Five spins coupled to two boson modes

X and Z are Pauli matrices, a string is a product of them, and a₁ and a₂ annihilate bosons. Enclose the lowest eigenvalue E₀ of
  (a) H = −2Z₁Z₂ − Z₄Z₅ − 3X₁ − X₂ − X₃ − X₄ − X₅ + 2a₁†a₁ + (a₁ + a₁†)(2Z₁ + Z₂ + Z₄ + 2Z₅) + a₂†a₂ + (a₂ + a₂†)(2Z₂ + Z₃)
  (b) H = −2Z₁Z₂ − Z₄Z₅ − 4X₁ − 4X₂ − 2X₃ − 3X₄ − 2X₅ + 2a₁†a₁ + (a₁ + a₁†)(Z₁ + Z₂ + Z₄ + 2Z₅) + a₂†a₂ + (a₂ + a₂†)(−Z₂ + 2Z₃)
  (c) H = −Z₁Z₂ − Z₄Z₅ − 3X₁ − 2X₂ − 4X₃ − 3X₄ − 2X₅ + 4a₁†a₁ + (a₁ + a₁†)(Z₁ + Z₂ + 2Z₄ + Z₅) + 4a₂†a₂ + (a₂ + a₂†)(−Z₂ − Z₃)

Bounds are rounded outwards (lower ones down, upper ones up). Percentages come from the rounded numbers as printed.

(a) A mode of frequency ω that couples to a spin operator Q has ωa†a + (a + a†)Q = ω(a + Q/ω)†(a + Q/ω) − Q²/ω. The first term is nonnegative, and is dropped. Here Q²/ω is
  (2Z₁ + Z₂ + Z₄ + 2Z₅)²/2 = 5 + 2Z₁Z₂ + 2Z₁Z₄ + 4Z₁Z₅ + Z₂Z₄ + 2Z₂Z₅ + 2Z₄Z₅, for a₁
  (2Z₂ + Z₃)²/1 = 5 + 4Z₂Z₃, for a₂
so H ≥ −10 + K, with K = −4Z₁Z₂ − 3Z₄Z₅ − 3X₁ − X₂ − X₃ − X₄ − X₅ − 2Z₁Z₄ − 4Z₁Z₅ − Z₂Z₄ − 2Z₂Z₅ − 4Z₂Z₃. On any set of mutually anticommuting strings P, Σ⟨P⟩² ≤ 1, because the operator Σ⟨P⟩P has the mean Σ⟨P⟩² and squares to that same number. These inequalities can be added with weights. The weighted sets
  4 × {Z₁Z₂, X₁}
  1 × {X₂, Z₂Z₃}
  3 × {X₃, Z₂Z₃}
  2 × {X₁, Z₁Z₄}
  1 × {X₂, Z₂Z₄}
  3 × {X₁, Z₁Z₅}
  1 × {X₅, Z₁Z₅}
  1 × {X₂, Z₂Z₅}
  1 × {X₅, Z₂Z₅}
  3 × {Z₄Z₅, X₄}
add up to 4⟨Z₁Z₂⟩² + 3⟨Z₄Z₅⟩² + 9⟨X₁⟩² + 3⟨X₂⟩² + 3⟨X₃⟩² + 3⟨X₄⟩² + 2⟨X₅⟩² + 2⟨Z₁Z₄⟩² + 4⟨Z₁Z₅⟩² + ⟨Z₂Z₄⟩² + 2⟨Z₂Z₅⟩² + 4⟨Z₂Z₃⟩² ≤ 20. By Cauchy–Schwarz, with each squared coupling divided by its coefficient in that sum,
  ⟨K⟩² ≤ 20·(16/4 + 9/3 + 9/9 + 1/3 + 1/3 + 1/3 + 1/2 + 4/2 + 16/4 + 1 + 4/2 + 16/4) = 450,
so E₀ ≥ −10 − 15√2 ≥ −31.2133.

For an upper bound, give the spins (⟨Z⟩, ⟨X⟩) = (−0.96, 0.28), (−1, 0), (−0.96, 0.28), (−0.96, 0.28), (−1, 0), so that ⟨Q⟩ is −5.88 for a₁ and −2.96 for a₂. A coherent state with a = −⟨Q⟩/ω adds −⟨Q⟩²/ω, and ⟨H⟩ = −2·(−0.96)·(−1) − (−0.96)·(−1) − 3·0.28 − 0.28 − 0.28 − 0.5·34.5744 − 8.7616 = −30.3288.

Hence −31.2133 ≤ E₀ ≤ −30.3288, a gap of 2.9% of the trial energy's depth below the mean over all spin states with no bosons (at 0).

(b) Here Q²/ω is
  (Z₁ + Z₂ + Z₄ + 2Z₅)²/2 = 7/2 + Z₁Z₂ + Z₁Z₄ + 2Z₁Z₅ + Z₂Z₄ + 2Z₂Z₅ + 2Z₄Z₅, for a₁
  (−Z₂ + 2Z₃)²/1 = 5 − 4Z₂Z₃, for a₂
so H ≥ −17/2 + K, with K = −3Z₁Z₂ − 3Z₄Z₅ − 4X₁ − 4X₂ − 2X₃ − 3X₄ − 2X₅ − Z₁Z₄ − 2Z₁Z₅ − Z₂Z₄ − 2Z₂Z₅ + 4Z₂Z₃. The weighted sets
  3 × {Z₁Z₂, X₁}
  2 × {X₂, Z₂Z₃}
  2 × {X₃, Z₂Z₃}
  1 × {X₁, Z₁Z₄}
  1 × {X₂, Z₂Z₄}
  2 × {X₅, Z₁Z₅}
  2 × {X₂, Z₂Z₅}
  3 × {Z₄Z₅, X₄}
add up to 3⟨Z₁Z₂⟩² + 3⟨Z₄Z₅⟩² + 4⟨X₁⟩² + 5⟨X₂⟩² + 2⟨X₃⟩² + 3⟨X₄⟩² + 2⟨X₅⟩² + ⟨Z₁Z₄⟩² + 2⟨Z₁Z₅⟩² + ⟨Z₂Z₄⟩² + 2⟨Z₂Z₅⟩² + 4⟨Z₂Z₃⟩² ≤ 16. By Cauchy–Schwarz,
  ⟨K⟩² ≤ 16·(9/3 + 9/3 + 16/4 + 16/5 + 4/2 + 9/3 + 4/2 + 1 + 4/2 + 1 + 4/2 + 16/4) = 2416/5,
so E₀ ≥ −30.4819.

For an upper bound, give the spins (⟨Z⟩, ⟨X⟩) = (−0.8, 0.6), (−0.96, 0.28), (0.96, 0.28), (−0.8, 0.6), (−0.96, 0.28), so that ⟨Q⟩ is −4.48 for a₁ and 2.88 for a₂. Then ⟨H⟩ = −2·(−0.8)·(−0.96) − (−0.8)·(−0.96) − 4·0.6 − 4·0.28 − 2·0.28 − 3·0.6 − 2·0.28 − 0.5·20.0704 − 8.2944 = −27.0736.

Hence −30.4819 ≤ E₀ ≤ −27.0736, a gap of 13% of the trial energy's depth below the mean over all spin states with no bosons (at 0).

(c) Here Q²/ω is
  (Z₁ + Z₂ + 2Z₄ + Z₅)²/4 = 7/4 + (1/2)Z₁Z₂ + Z₁Z₄ + (1/2)Z₁Z₅ + Z₂Z₄ + (1/2)Z₂Z₅ + Z₄Z₅, for a₁
  (−Z₂ − Z₃)²/4 = 1/2 + (1/2)Z₂Z₃, for a₂
so H ≥ −9/4 + K, with K = −(3/2)Z₁Z₂ − 2Z₄Z₅ − 3X₁ − 2X₂ − 4X₃ − 3X₄ − 2X₅ − Z₁Z₄ − (1/2)Z₁Z₅ − Z₂Z₄ − (1/2)Z₂Z₅ − (1/2)Z₂Z₃. The weighted sets
  6 × {Z₁Z₂, X₁}
  9 × {X₃, Z₂Z₃}
  2 × {X₁, Z₁Z₄}
  2 × {X₄, Z₁Z₄}
  4 × {X₂, Z₂Z₄}
  2 × {X₅, Z₁Z₅}
  1 × {X₂, Z₂Z₅}
  1 × {X₅, Z₂Z₅}
  6 × {Z₄Z₅, X₄}
  2 × {Z₄Z₅, X₅}
add up to 6⟨Z₁Z₂⟩² + 8⟨Z₄Z₅⟩² + 8⟨X₁⟩² + 5⟨X₂⟩² + 9⟨X₃⟩² + 8⟨X₄⟩² + 5⟨X₅⟩² + 4⟨Z₁Z₄⟩² + 2⟨Z₁Z₅⟩² + 4⟨Z₂Z₄⟩² + 2⟨Z₂Z₅⟩² + 9⟨Z₂Z₃⟩² ≤ 35. By Cauchy–Schwarz,
  ⟨K⟩² ≤ 35·((9/4)/6 + 4/8 + 9/8 + 4/5 + 16/9 + 9/8 + 4/5 + 1/4 + (1/4)/2 + 1/4 + (1/4)/2 + (1/4)/9) = 18347/72,
so E₀ ≥ −18.2131.

For an upper bound, give the spins (⟨Z⟩, ⟨X⟩) = (0.6, 0.8), (0.8, 0.6), (0, 1), (0.8, 0.6), (0.8, 0.6), so that ⟨Q⟩ is 3.8 for a₁ and −0.8 for a₂. Then ⟨H⟩ = −0.6·0.8 − 0.8·0.8 − 3·0.8 − 2·0.6 − 4 − 3·0.6 − 2·0.6 − 0.25·14.44 − 0.25·0.64 = −15.49.

Hence −18.2131 ≤ E₀ ≤ −15.49, a gap of 18% of the trial energy's depth below the mean over all spin states with no bosons (at 0).